Ground-state phase diagram of the 4-state Potts model on the square-kagome lattice

The infinite square-kagome lattice has sites (−1,−1), (1,−1), (−1,1), (1,1) of type A and (3,0), (0,3) of type B, repeated with periods (6,0) and (0,6), with metric R² = x² + y². Each site has one of 4 colours s, and H = Σ J δ(sᵢ, sⱼ), counting each pair once, with couplings labelled by symmetry class.

class | R² | example | pairs per site
1 | 4 | (−1,1) to (1,1), A–A | 2/3
2 | 5 | (1,1) to (3,0), A–B | 4/3
5 | 17 | (1,1) to (−3,0), A–B | 4/3

Bound the ground-state energy per site, E₀, for all real J₁, J₂ and J₅.

With spatial averages P = ⟨δ(sᵢ, sⱼ)⟩, the energy per site is E = (2/3)J₁P₁ + (4/3)J₂P₂ + (4/3)J₅P₅. An inequality that holds in every state of a small cluster can be averaged over all the cluster's symmetry images. That makes it a linear constraint on these moments in any configuration, periodic or not. Below, a, b, c, … are the values on a cluster's sites, in order, and brackets give the classes of their pairs.

On the triangle a (3,0), b (−1,1), c (1,1) [bc in class 1; ac in 2; ab in 5], weights 1, 1, −1 give ⟨Σ N²⟩ = 3 − 2P₁ − 2P₂ + 2P₅ ≥ 1, or L₁ = 1 − P₁ − P₂ + P₅ ≥ 0. Here N is the total weight of the sites of one colour, and 4 integers with a given sum have the least Σ N² when as equal as possible.
On the sites of L₁, weights 1, −1, 1 give ⟨Σ N²⟩ = 3 − 2P₁ + 2P₂ − 2P₅ ≥ 1, or L₂ = 1 − P₁ + P₂ − P₅ ≥ 0.
On the triangle a (1,−1), b (3,0), c (1,1) [ac in 1; ab, bc in 2], weights 1, −1, 1 give ⟨Σ N²⟩ = 3 + 2P₁ − 4P₂ ≥ 1, or L₃ = 1 + P₁ − 2P₂ ≥ 0.
On (1,−1), (−3,0), (1,1) [ac in 1; ab, bc in 5], weights 1, −1, 1 give ⟨Σ N²⟩ = 3 + 2P₁ − 4P₅ ≥ 1, or L₄ = 1 + P₁ − 2P₅ ≥ 0.
On a (0,−3), b (−1,−1), c (1,−1), d (−3,0), e (3,0), f (−1,1), g (1,1), k (0,3), with [ab] for δ(a, b), add these lines, whose means follow the arrows:
  −([bc] + [bf] + [cg] + [fg]) → −4P₁
  −([ab] + [ac] + [bd] + [ce] + [df] + [eg] + [fk] + [gk]) → −8P₂
  [af] + [ag] + [be] + [bk] + [cd] + [ck] + [dg] + [ef] → 8P₅
Over 4⁸ states the least sum is −6, so L₅ = 3 − 2P₁ − 4P₂ + 4P₅ ≥ 0.
On the sites of L₅, add:
  −([bc] + [bf] + [cg] + [fg]) → −4P₁
  [ab] + [ac] + [bd] + [ce] + [df] + [eg] + [fk] + [gk] → 8P₂
  −([af] + [ag] + [be] + [bk] + [cd] + [ck] + [dg] + [ef]) → −8P₅
Over 4⁸ states the least sum is −6, so L₆ = 3 − 2P₁ + 4P₂ − 4P₅ ≥ 0.

These, with the obvious P₁ ≥ 0, P₂ ≥ 0 and P₅ ≥ 0, enclose a polytope with 12 vertices. As E is linear, its least value at a vertex bounds E₀ from below.

vertex | k with Lₖ = 0 | P₁ | P₂ | P₅ | E
I | 1, 2, 3, 4 | 1 | 1 | 1 | (2J₁ + 4J₂ + 4J₅)/3
II | 1, 2 | 1 | 0 | 0 | 2J₁/3
III | 3, 4 | 0 | 1/2 | 1/2 | (2J₂ + 2J₅)/3
IV | – | 0 | 0 | 0 | 0
V | 1, 3, 5 | 1/2 | 3/4 | 1/4 | (J₁ + 3J₂ + J₅)/3
VI | 1, 5 | 1/2 | 1/2 | 0 | (J₁ + 2J₂)/3
VII | 2, 4, 6 | 1/2 | 1/4 | 3/4 | (J₁ + J₂ + 3J₅)/3
VIII | 2, 6 | 1/2 | 0 | 1/2 | (J₁ + 2J₅)/3
IX | 3, 5 | 1/4 | 5/8 | 0 | (J₁ + 5J₂)/6
X | 4, 6 | 1/4 | 0 | 5/8 | (J₁ + 5J₅)/6
XI | 3 | 0 | 1/2 | 0 | 2J₂/3
XII | 4 | 0 | 0 | 1/2 | 2J₅/3

Periodic structures realize these:
I: colour 1 everywhere.
II: colour 1 where x ≡ 3 mod 6; colour 2 for 0; otherwise colour 3 (6-site cell).
III: colour 1 where 2x + y ≡ 3 mod 6; otherwise colour 2 (6-site cell).
IV: colour 1 at (0,3); colour 2 at (3,0); colour 3 at (−1,−1), (1,1); otherwise colour 4, with periods (6,0), (0,6) (6-site cell).
V: colour 1 at (0,−3), (1,−1), (3,0), (1,1), (5,1); otherwise colour 2, with periods (6,6), (6,−6) (12-site cell).
VI: colour 1 at (0,3), (−1,5), (1,5); colour 2 at (1,−1), (3,0), (1,1); colour 3 at (−1,−1), (−3,0), (−1,1); otherwise colour 4, with periods (6,6), (6,−6) (12-site cell).
VII: colour 1 at (0,−3), (−3,0), (1,1), (−1,5), (1,5); otherwise colour 2, with periods (6,6), (6,−6) (12-site cell).
VIII: colour 1 at (0,−3), (−1,1), (1,1); colour 2 at (−3,0), (5,1), (−1,5); colour 3 at (3,0), (1,5), (1,7); otherwise colour 4, with periods (6,6), (6,−6) (12-site cell).
IX: colour 1 at (−1,1), (0,3), (−1,5), (1,5); colour 2 at (1,−1), (3,0), (1,1), (5,1); otherwise colour 3, with periods (6,6), (6,−6) (12-site cell).
X: colour 1 at (0,−3), (−1,1), (1,1), (−1,5); colour 2 at (−1,−1), (3,0), (1,5), (1,7); otherwise colour 3, with periods (6,6), (6,−6) (12-site cell).
XI: colour 1 at (1,1), (5,1); colour 2 at (1,−1), (3,0), (−1,5); colour 3 at (−1,1), (0,3), (1,5); otherwise colour 4, with periods (6,6), (6,−6) (12-site cell).
XII: colour 1 at (−1,1), (5,1); colour 2 at (1,−1), (−3,0), (−1,5); colour 3 at (0,−3), (1,1), (1,5); otherwise colour 4, with periods (6,6), (6,−6) (12-site cell).

As all 12 are realized, the bound is always exact. A realized vertex is a ground state wherever no adjacent vertex (in brackets) is lower, for example:
VI: J₁ ≥ 2J₂ (II), J₂ + J₅ ≥ 0 (V), J₂ ≥ J₁ (IX).
VII: J₁ + 3J₂ + J₅ ≥ 0 (I), J₂ + J₅ ≤ 0 (VIII), J₁ + 2J₂ + J₅ ≤ 0 (X).
VIII: J₁ ≥ 2J₅ (II), J₂ + J₅ ≥ 0 (VII), J₅ ≥ J₁ (X).
IX: J₁ + J₂ + 2J₅ ≥ 0 (V), J₁ ≥ J₂ (VI), J₁ + J₂ ≤ 0 (XI).
X: J₁ + 2J₂ + J₅ ≥ 0 (VII), J₁ ≥ J₅ (VIII), J₁ + J₅ ≤ 0 (XII).
XI: J₅ ≥ 0 (III), J₂ ≤ 0 (IV), J₁ + J₂ ≥ 0 (IX).
XII: J₂ ≥ 0 (III), J₅ ≤ 0 (IV), J₁ + J₅ ≥ 0 (X).

The last table starts from the box in which each moment has its own range, and admits the Lₖ by cluster size. It counts the region's vertices and those that a structure realizes. The searches whose results were kept took 0.09 s.

inequalities | vertices | realized | relative volume
none | 8 | 3 | 2.78
up to 3 sites | 8 | 6 | 1.005
up to 8 sites | 12 | 12 | 1.000